Two unequal rooms joined by one door

The hard box 0 < x < 11, 0 < y < 5 has a thin hard wall at x = 7, open for 0 < y < 2. Bound the lowest levels of the continuum −∇².

Bounds, including those on the lowest level's shift, are rounded outwards (lower ones down, upper ones up). Gaps, percentages and the shift come from the printed numbers.

Without the wall, the first levels are 146π²/3025 = 0.4764 and 221π²/3025 = 0.7211. With the door shut, the first is 74π²/1225 = 0.5962047. At energy E, the mode sin qy with q = mπ/5 has κ = √(q² − E), and with unit value at the wall and zero at both ends, its slope drops there by D = κ(coth 7κ + coth 4κ).

Weinstein's method lowers the levels by relaxing ψ = 0 on the wall to the single condition ∫gψ dy = 0. Take g = 4 on (2, 2.25) and 1 on (2.25, 5), so that G = ∫g sin qy dy = [4 cos(2q) − 3 cos(9q/4) − cos(5q)]/q. At E = 0.586:

m | κ | D | G | G²/D ≤
1 | 0.437282i | −5.491 | 2.8119 | −1.439
2 | 0.9966 | 1.994 | −1.1005 | 0.608
3 | 1.7225 | 3.445 | −0.464 | 0.063
4 | 2.394 | 4.788 | −0.872 | 0.159
5 | 3.047 | 6.094 | 0.916 | 0.138
6 | 3.6914 | 7.383 | 0.530 | 0.039
7 | 4.331 | 8.662 | 0.099 | 0.002
8 | 4.968 | 9.936 | −1.027 | 0.107
9 | 5.603 | 11.21 | −0.129 | 0.002
10 | 6.236 | 12.47 | 0.477 | 0.019

The later terms add at most 0.184, for a total of at most −0.118. A negative total means that the constraint removes the one level below E, so λ₁ ≥ 0.586. From above, let ψ solve −∇²ψ = Eψ in each room. Across the door it is piecewise linear, with 0 at the ends and 5 at 1 and 6 at 1.5. Its transform is F = [3 sin(q) + 14 sin(3q/2) − 12 sin(2q)]/q². At E = 0.591:

m | κ | D | F | F²D ≤
1 | 0.442963i | −10.927 | 4.2477 | −197.1
2 | 0.9941 | 1.989 | 5.772 | 66.3
3 | 1.721 | 3.442 | 4.006 | 55.3
4 | 2.393 | 4.786 | 0.783 | 3.0
5 | 3.046 | 6.092 | −1.418 | 12.3
6 | 3.6907 | 7.381 | −1.506 | 16.8
7 | 4.3305 | 8.661 | −0.288 | 0.8
8 | 4.9674 | 9.935 | 0.693 | 4.8
9 | 5.602 | 11.20 | 0.656 | 4.9
11 | 6.869 | 13.74 | −0.439 | 2.7

The modes that the table skips have F = 0. The later terms add at most 5.5, for a total of at most −24.7. This has the sign of ∫|∇ψ|² − Eψ², so λ₁ ≤ 0.591. With several functions of each kind the sums become matrices, whose negative eigenvalues count the levels. The first row below starts afresh, with a constant g on each piece of wall and a single hat function in each door, and later rows subdivide these, most finely near the wall's tips.

functions g, ψ | λ₁ | λ₂ | λ₃ | λ₄ | λ₁'s gap/shift | time
1, 1 | 0.581 to 0.592 | 0.917 to 0.984 | 1.156 to 1.183 | 1.671 to 1.763 | 158% | 0.1 s
4, 3 | 0.5885 to 0.5898 | 0.9643 to 0.9712 | 1.173 to 1.177 | 1.750 to 1.757 | 19% | 0.2 s
8, 6 | 0.58908 to 0.58935 | 0.9672 to 0.9689 | 1.174 to 1.176 | 1.753 to 1.755 | 3.9% | 0.2 s
16, 13 | 0.589210 to 0.589234 | 0.9679 to 0.9682 | 1.174 to 1.175 | 1.754 to 1.755 | 0.34% | 0.2 s

The shift of λ₁ from the shut room is 0.006970 to 0.006995, and the table divides by the first. That is 5.8% of what removing the wall would give, with 40% of it open.